Proving the ground-state spin of a ligand-bridged pair of spin-1 ions, with an extra electron as the crystal field varies

The cluster has five orbitals and seven electrons, with model parameters in eV:
- ions A and B: orbitals d₁ and d₂ at ε = 0; U = 3, J = 0.5
- ligand L: orbital p at ε = −4; U = 4
Each atom has Σ εᵢnᵢ + U Σ nᵢ↑nᵢ↓, plus Kanamori's (U − 5J/2)nᵢnⱼ − 2J Sᵢ·Sⱼ + J(c†ᵢ↑c†ᵢ↓cⱼ↓cⱼ↑ + h.c.) for each pair of its orbitals. The hopping −t Σσ (c†ᵢσ cⱼσ + h.c.) has t = 0.6 for A(d₁)–L(p) and B(d₁)–L(p).

Let H(λ) be this Hamiltonian with λ eV added to the levels of A(d₂) and B(d₂). E(S) is the finite model's lowest energy with seven electrons and total spin S. Which spin is lowest at each point of 1 ≤ λ ≤ 3?

Lower bounds are rounded down, intervals where the spin is proved are rounded inwards, and those that contain a crossing outwards. Percentages come from the printed intervals.

Values on a grid prove nothing in between, but each E is a minimum of functions linear in λ, and so is concave. It therefore lies above the chord through any two lower bounds, between their points, and below the straight line ⟨H(λ)⟩ of any one trial state, whose slope is that state's occupation of the raised orbitals. The lower bounds below come from verified Cholesky factorizations (the numbers of multiplets are 40 for S = 1/2 and 10 for S = 3/2; 0.07 s in all), and the lines from the lowest state at each point, rounded upwards.

λ | E(1/2) ≥ | line above E(1/2) | E(3/2) ≥ | line above E(3/2)
1 | 5.8908 | 3.8909 + 2.0001λ | 5.8599 | 3.86 + 2.0001λ
1.4 | 6.6908 | 3.8909 + 2.0001λ | 6.6599 | 3.86 + 2.0001λ
1.5 | 6.8908 | 3.8909 + 2.0001λ | 6.8599 | 3.86 + 2.0001λ
1.55 | 6.9685 | 5.337 + 1.0527λ | 6.9599 | 3.86 + 2.0001λ
3 | 8.4580 | 5.4159 + 1.0141λ | 9.8599 | 3.86 + 2.0001λ

Between λ = 1.55 and 3, the chord under E(1/2) minus the line 3.86 + 2.0001λ above E(3/2) goes from 0.008345 to −1.4023, which gives S = 3/2 from 1.55 up to 1.5585. Between λ = 3 and 1.55, the chord under E(3/2) minus the line 5.4159 + 1.0141λ above E(1/2) goes from 1.4017 to −0.027855, which gives S = 1/2 from 3 down to 1.579. The points were chosen one at a time, each near the middle of a long stretch that was still open. Using every interval's chords and the lines from its two ends, they decide this much:

point added | proved | share of the range left open
1 and 3 | S = 3/2 on (1, 1.04); S = 1/2 on (1.58, 3) | 27%
1.4 | S = 3/2 on (1, 1.43); S = 1/2 on (1.58, 3) | 7.5%
1.5 | S = 3/2 on (1, 1.53); S = 1/2 on (1.58, 3) | 2.5%
1.55 | S = 3/2 on (1, 1.5585); S = 1/2 on (1.5593, 3) | 0.040%

The quartet and the doublet cross somewhere in 1.5585 ≤ λ ≤ 1.5593. At λ = 1.55 their lines' slopes are 2.0001 and 1.0527, so raising λ favours the doublet.